Ground-state phase diagram of the Ising model on the stretched triangular lattice

The infinite stretched triangular lattice consists of the integer points (x, y) with x + y even, with metric R² = x² + 5y². Each site has a spin σ = ±1, and H = Σ J σᵢσⱼ, counting each pair once, with couplings labelled by symmetry class.

class | R² | example | pairs per site
1 | 4 | (0,0) to (2,0) | 1
2 | 6 | (0,0) to (1,1) | 2
5 | 20 | (0,0) to (0,2) | 1
6 | 24 | (0,0) to (2,2) | 2

Bound the ground-state energy per site, E₀, for all real J₁, J₂, J₅ and J₆.

With spatial averages C = ⟨σᵢσⱼ⟩, the energy per site is E = J₁C₁ + 2J₂C₂ + J₅C₅ + 2J₆C₆. An inequality that holds in every state of a small cluster can be averaged over all the cluster's symmetry images. That makes it a linear constraint on these moments in any configuration, periodic or not. Below, a, b, c, … are the values on a cluster's sites, in order, and brackets give the classes of their pairs.

On the right triangle a (0,0), b (2,0), c (0,2) [ab in class 1; ac in 5; bc in 6], ⟨(b+c−a)²⟩ = 3 − 2C₁ − 2C₅ + 2C₆ ≥ 1, as the sum is odd, so L₁ = 1 − C₁ − C₅ + C₆ ≥ 0.
On the sites of L₁, (a−b+c)² ≥ 1 gives L₂ = 1 − C₁ + C₅ − C₆ ≥ 0.
On the straight row a (0,0), b (1,1), c (2,2) [ab, bc in 2; ac in 6], (a−b+c)² ≥ 1 gives L₃ = 1 − 2C₂ + C₆ ≥ 0.
On (0,0), (1,1), (0,2) [ab, bc in 2; ac in 5], (a−b+c)² ≥ 1 gives L₄ = 1 − 2C₂ + C₅ ≥ 0.
On the sites of L₃, (a+b+c)² ≥ 1 gives L₅ = 1 + 2C₂ + C₆ ≥ 0.
On the sites of L₄, (a+b+c)² ≥ 1 gives L₆ = 1 + 2C₂ + C₅ ≥ 0.
On (0,0), (2,0), (1,1) [ab in 1; ac, bc in 2], (a+b−c)² ≥ 1 gives L₇ = 1 + C₁ − 2C₂ ≥ 0.
On the sites of L₁, (a+b−c)² ≥ 1 gives L₈ = 1 + C₁ − C₅ − C₆ ≥ 0.
On the sites of L₇, (a+b+c)² ≥ 1 gives L₉ = 1 + C₁ + 2C₂ ≥ 0.
On a (0,0), b (2,0), c (1,1), d (0,2), e (2,2) [ab, de in 1; ac, bc, cd, ce in 2; ad, be in 5; ae, bd in 6], ⟨(a+b−c+d+e)²⟩ = 5 + 4C₁ − 8C₂ + 4C₅ + 4C₆ ≥ 1, so L₁₀ = 1 + C₁ − 2C₂ + C₅ + C₆ ≥ 0.
On the sites of L₁₀, ⟨(a+b+c+d+e)²⟩ = 5 + 4C₁ + 8C₂ + 4C₅ + 4C₆ ≥ 1, so L₁₁ = 1 + C₁ + 2C₂ + C₅ + C₆ ≥ 0.

These enclose a polytope with 7 vertices. As E is linear, its least value at a vertex bounds E₀ from below.

vertex | k with Lₖ = 0 | C₁ | C₂ | C₅ | C₆ | E
I | 1, 2, 3, 4, 7, 8 | 1 | 1 | 1 | 1 | J₁ + 2J₂ + J₅ + 2J₆
II | 1, 2, 5, 6, 8, 9 | 1 | −1 | 1 | 1 | J₁ − 2J₂ + J₅ + 2J₆
III | 2, 4, 6, 7, 8, 9, 10, 11 | −1 | 0 | −1 | 1 | 2J₆ − J₁ − J₅
IV | 1, 2, 3, 4, 5, 6, 10, 11 | 1 | 0 | −1 | −1 | J₁ − J₅ − 2J₆
V | 3, 4, 7, 10 | 0 | 1/2 | 0 | 0 | J₂
VI | 5, 6, 9, 11 | 0 | −1/2 | 0 | 0 | −J₂
VII | 1, 3, 5, 7, 8, 9, 10, 11 | −1 | 0 | 1 | −1 | J₅ − J₁ − 2J₆

Periodic structures realize these:
I: σ = +1 everywhere.
II: σ = −1 only where x ≡ 0 mod 2 (2-site cell).
III: σ = −1 only where x − y ≡ 0 mod 4 (2-site cell).
IV: σ = −1 only where y ≡ 0, 1 mod 4 (4-site cell).
V: σ = −1 only where x − y ≡ 0, 2 mod 8 (4-site cell).
VI: σ = −1 only where 3x − y ≡ 0, 2 mod 8 (4-site cell).
VII: σ = −1 only where x ≡ 0, 1 mod 4 (4-site cell).

As all 7 are realized, the bound is always exact. A realized vertex is a ground state wherever no adjacent vertex (in brackets) is lower, for example:
V: J₁ + J₂ + J₅ + 2J₆ ≥ 0 (I), 2J₆ ≥ J₁ + J₂ + J₅ (III), J₁ ≥ J₂ + J₅ + 2J₆ (IV), J₅ ≥ J₁ + J₂ + 2J₆ (VII).
VI: J₁ + J₅ + 2J₆ ≥ J₂ (II), J₂ + 2J₆ ≥ J₁ + J₅ (III), J₁ + J₂ ≥ J₅ + 2J₆ (IV), J₂ + J₅ ≥ J₁ + 2J₆ (VII).
VII: J₁ + J₂ + 2J₆ ≥ 0 (I), J₁ + 2J₆ ≥ J₂ (II), 2J₆ ≥ J₅ (III), J₁ ≥ J₅ (IV), J₁ + J₂ + 2J₆ ≥ J₅ (V), J₁ + 2J₆ ≥ J₂ + J₅ (VI).

The last table starts from the box in which each moment has its own range, and admits the Lₖ by cluster size. It counts the region's vertices and those that a structure realizes. The searches whose results were kept took 0.4 s.

inequalities | vertices | realized | relative volume
none | 16 | 2 | 9.60
up to 3 sites | 6 | 5 | 1.20
up to 5 sites | 7 | 7 | 1.00